Barta bounds for the 5gδ level of MgH¹²⁺ at R = 1.2

An electron in ℝ³ has H = −½Δ − 12/r_A − 1/r_B in atomic units, with A and B fixed 1.2 apart. With ξ = (r_A+r_B)/1.2 and η = (r_B−r_A)/1.2, 5gδ is ρ²e^(2iφ)f(ξ)g(η), in cylindrical ρ and φ, where f has no node and g has 2 nodes. We enclose its energy E without any integral.

Bounds are rounded outwards (lower ones down, upper ones up). Gaps come from the printed bounds.

For E = −(25/18)p², 2r_Ar_B(H−E) acts on fg as the sum of
X = −(ξ²−1)∂² − 6ξ∂ + p²(ξ²−1) − 15.6ξ and Y = −(1−η²)∂² + 6η∂ + p²(1−η²) − 13.2η.
X's lowest eigenvalue α and Y's third β grow with p and cancel at 5gδ, so α + β ≥ 0 at some p proves E ≥ −(25/18)p². Barta's inequality, applied between the nodes, keeps them within the ranges of Xf/f and Yg/g for trial functions with the right numbers of nodes. These ratios have poles unless Xf and Yg vanish at the nodes.

From below, take p = 1.5653, t = (ξ−1)/(ξ+1) in [0,1), and f = (ξ+1)^(1.9831) e^(−1.5653ξ)h(t). Then Xf/f has the term (3.1306×4.9831 − 15.6)ξ ≥ 0.00009286, and the rest is −12.1576 − 7.8989t − [t(1−t)²h″ + (3 − 4.295t − 4.9662t²)h′]/h. Put h = exp(∫v dt) with v = 0.8564. That makes the rest
−14.7268 − 4.9541t + 5.7199t² − 0.7334t³,
whose turning and end values are −14.7268 at t = 0, −15.8680 at 0.48 and −14.6944 at 1. Adding the ξ term's 0.00009286, α ≥ −15.868.
Put g = (η+0.061)(η−0.6046)exp(∫v dη) with v = ℓ + (η+0.061)(η−0.6046)(−0.0128 + 0.0027η), where ℓ ≈ 1.3222 + 0.0566η has the least degree that makes Yg vanish at −0.061 and 0.6046. Then Yg/g = 2.4502 − 13.2η − 2.4502η² − (1−η²)(1.8129 + 0.1394η − 0.0256η² + 0.0053η³ + 0.0005η⁴ − (8×10⁻⁵)η⁵ + (7×10⁻⁶)η⁶) + 6η(1.3226 + 0.0635η − 0.0143η² + 0.0027η³) − (−15.2389 − 5.4044η − 0.2296η² + 0.0541η³ − 0.0108η⁴), the last bracket coming from differentiating the factor (η+0.061)(η−0.6046). That is
15.8762 + 0.0009η − 0.0011η² − 0.0057η³ + 0.0008η⁴ + 0.0054η⁵ + 0.0005η⁶ − (8×10⁻⁵)η⁷ + (7×10⁻⁶)η⁸,
whose turning and end values are 15.8759 at η = −1, 15.8764 at −0.80, 15.8759 at −0.33, 15.8762 at 0.17, 15.8754 at 0.74 and 15.8769 at 1. So β ≥ 15.875, α + β ≥ 0.007, and E ≥ −(25/18)(1.5653)² ≥ −3.404. Here and below, coefficients are shown rounded, but each step and value uses the exact ones.

From above, take p = 1.5, and f = (ξ+1)^(2.2) e^(−1.5ξ)h(t). Then Xf/f has the term (3×5.2 − 15.6)ξ = 0, and the rest is −13.2 − 9.24t − [t(1−t)²h″ + (3 − 3.6t − 5.4t²)h′]/h. Put h = exp(∫v dt) with v = 1. That makes the rest
−16.2 − 6.64t + 7.4t² − t³,
whose turning and end values are −16.200 at t = 0, −17.795 at 0.50 and −16.440 at 1. So α ≤ −16.20.
Put g = (η+0.06)(η−0.6)exp(∫v dη) with v ≈ 1.331 − 0.056η, which makes Yg vanish at −0.06 and 0.6. Then Yg/g = 2.25 − 13.2η − 2.25η² − (1−η²)(1.716 − 0.150η + 0.003η²) + 6η(1.331 − 0.056η) − (−15.622 − 5.264η + 0.225η²)
= 16.156 + 0.200η − 1.100η² − 0.150η³ + 0.003η⁴,
whose turning and end values are 15.008 at η = −1, 16.165 at 0.09 and 15.109 at 1. So β ≤ 16.17, α + β ≤ −0.03, and E ≤ −(25/18)(1.5)² ≤ −3.12.

At p = 1.5653, α's floor −15.868 becomes −20.06 without the coefficient 0.8564. At p = 1.5653, β's floor 15.875 becomes 13.56 with the node −0.061 at −0.111, 10.16 with the node −0.061 at −0.011, 7.69 with the node 0.6046 at 0.5546, 11.45 with the node 0.6046 at 0.6546, 15.76 without the coefficient −0.0128 and 15.851 without the coefficient 0.0027. Without (ξ+1)^(1.9831), Xf/f would fall like −6.2082ξ and give no bound.

Tuning p, the nodes and the polynomials in the two exponents, of the listed degrees in t and η, gives these bounds on E. It starts from a fit to the finite-difference results below. The slack is how far the floors lie under α and β at the true p.
degrees | lower | upper | gap/(−E) | slack under α, β | time
0, 2 | −3.99 | −2.59 | 41% | 4, 0.05 | 80 ms
0, 3 | −3.98 | −2.59 | 41% | 4, 0.005 | 90 ms
1, 4 | −3.41 | −3.20 | 6.2% | 0.06, 0.0003 | 90 ms
1, 5 | −3.41 | −3.20 | 6.2% | 0.06, 1×10⁻⁵ | 0.1 s
2, 6 | −3.3950 | −3.3885 | 0.19% | 0.02, <10⁻⁶ | 0.1 s
3, 8 | −3.3926 | −3.3914 | 0.035% | 0.0008, <10⁻⁶ | 0.1 s
4, 10 | −3.392453 | −3.392378 | 0.0022% | 0.0002, <10⁻⁶ | 0.2 s

Finite differences, uncertified, give E ≈ −3.39242 and α = −β ≈ −15.87, with g vanishing at η ≈ −0.061 and 0.605.